Casimir bounds for a Heisenberg magnet on an infinite strip of fused hexagons

Site i has spin sᵢ and spin vector Sᵢ (ħ = 1). H is the sum of h over all shifts of the site numbers by multiples of 4. Enclose the ground-state energy per cell, e₀, for
  (a) h = S₁·S₂ + S₁·S₃ + S₂·S₄ + S₃·S₅ + S₄·S₆, with all spins 3/2
  (b) h = S₁·S₂ + 3S₁·S₃ + 3S₂·S₄ + S₃·S₅ + S₄·S₆, with all spins 1/2
  (c) h = S₁·S₂ + 2S₁·S₃ + 2S₂·S₄ + S₃·S₅ + S₄·S₆, with all spins 1/2
  (d) h = S₁·S₂ + 2S₁·S₃ + 2S₂·S₄ + 2S₃·S₅ + 2S₄·S₆, with all spins 5/2

Bounds are rounded outwards (lower ones down, upper ones up). Percentages come from the rounded numbers as printed.

(a) Giving each term its own lowest eigenvalue, e₀ ≥ −75/4. Larger blocks can do better, and the addition of angular momenta solves some of them. Translates of a term count as the same term.

If the spins of two groups of sites add up to p ≥ q, the scalar product of their spin vectors is at least −q(p + 1). Allowing stars (a site with some of its neighbours), write h as the sum of the left sides in
  S₅·(S₃ + S₇) ≥ −(3/2)·4 = −6
  S₆·(S₄ + S₅ + S₈) ≥ −(3/2)·(11/2) = −33/4
So e₀ ≥ −57/4 = −14.25.

For an upper bound, take the state, repeated every eight sites, with
  S₈ + S₉ + S₁₂ (spin 9/2) and S₁₀ coupled to spin 3 up, with scalar product −33/4 and ⟨S₈ᶻ⟩ = ⟨S₉ᶻ⟩ = ⟨S₁₂ᶻ⟩ = 11/8, ⟨S₁₀ᶻ⟩ = −9/8
  S₃ᶻ = S₆ᶻ = S₇ᶻ = −3/2, S₅ᶻ = 3/2
In a group of sites at its largest spin p, Sᵢ acts as sᵢ/p times the group's spin, and an inner bond gives sᵢsⱼ. The moments follow from a rule: if spins p and q are coupled to total spin S with Sᶻ = S, the first has the mean z component [S(S+1) + p(p+1) − q(q+1)]/(2S + 2). A bond between separate factors of the state gives ⟨Sᵢᶻ⟩⟨Sⱼᶻ⟩. Two cells give e₀ ≤ [−11/4 + (11/8)·(−3/2) − 11/4 + (−3/2)·(3/2) + (11/8)·(−3/2) + (3/2)·(−3/2) + (3/2)·(−3/2) + (−3/2)·(11/8) + (−3/2)·(11/8) − 11/4]/2 = −93/8 = −11.625.

Hence −14.25 ≤ e₀ ≤ −11.625, a gap of 23% of the trial energy's depth below the spectrum's mean (at 0).

(b) Term by term, e₀ ≥ −27/4.

Allowing stars, write h as the sum of the left sides in
  2S₁·S₃ ≥ −2·(1/2)·(3/2) = −3/2
  2S₂·S₄ ≥ −3/2
  S₅·(S₃ + S₇) ≥ −(1/2)·2 = −1
  S₆·(S₄ + S₅ + S₈) ≥ −(1/2)·(5/2) = −5/4
The shared terms add up: 2 + 1 = 3 for S₁·S₃, S₂·S₄. So e₀ ≥ −21/4 = −5.25.

For an upper bound, take the state, repeated every four sites, with
  the singlets S₁·S₃ = S₂·S₄ = −3/4
This gives ⟨h⟩ = 3·(−3/4) + 3·(−3/4) = −9/2 = −4.5.

Hence −5.25 ≤ e₀ ≤ −4.5, a gap of 17% of the trial energy's depth below the spectrum's mean (at 0). A ring of 12 sites gives −4.612 (uncertified).

(c) Term by term, e₀ ≥ −21/4.

Allowing stars, write h as the sum of the left sides in
  S₁·S₃ ≥ −(1/2)·(3/2) = −3/4
  S₂·S₄ ≥ −3/4
  S₅·(S₃ + S₇) ≥ −1
  S₆·(S₄ + S₅ + S₈) ≥ −5/4
Here 1 + 1 = 2 for S₁·S₃, S₂·S₄. So e₀ ≥ −15/4 = −3.75.

For an upper bound, take the state, repeated every four sites, with
  the singlets S₁·S₃ = S₂·S₄ = −3/4
This gives ⟨h⟩ = 2·(−3/4) + 2·(−3/4) = −3.

Hence −3.75 ≤ e₀ ≤ −3, a gap of 25% of the trial energy's depth below the spectrum's mean (at 0). A ring of 12 sites gives −3.190.

(d) Term by term, e₀ ≥ −315/4.

Allowing stars, write h as the sum of the left sides in
  2S₅·(S₃ + S₇) ≥ −2·(5/2)·6 = −30
  S₆·(S₄ + S₈) ≥ −(5/2)·6 = −15
  S₆·(S₄ + S₅ + S₈) ≥ −(5/2)·(17/2) = −85/4
Here 1 + 1 = 2 for S₄·S₆, S₂·S₄. So e₀ ≥ −265/4 = −66.25.

For an upper bound, take the state, repeated every eight sites, with
  S₈ + S₉ + S₁₂ (spin 15/2) and S₁₀ coupled to spin 5 up, with scalar product −85/4 and ⟨S₈ᶻ⟩ = ⟨S₉ᶻ⟩ = ⟨S₁₂ᶻ⟩ = 85/36, ⟨S₁₀ᶻ⟩ = −25/12
  S₃ᶻ = S₆ᶻ = S₇ᶻ = −5/2, S₅ᶻ = 5/2
Two cells give e₀ ≤ [−85/12 + 2·(85/36)·(−5/2) + 2·(−85/12) + 2·(−5/2)·(5/2) + 2·(85/36)·(−5/2) + (5/2)·(−5/2) + 2·(5/2)·(−5/2) + 2·(−5/2)·(85/36) + 2·(−5/2)·(85/36) + 2·(−85/12)]/2 = −1025/18 ≤ −56.9444.

Hence −66.25 ≤ e₀ ≤ −56.9444, a gap of 16% of the trial energy's depth below the spectrum's mean (at 0).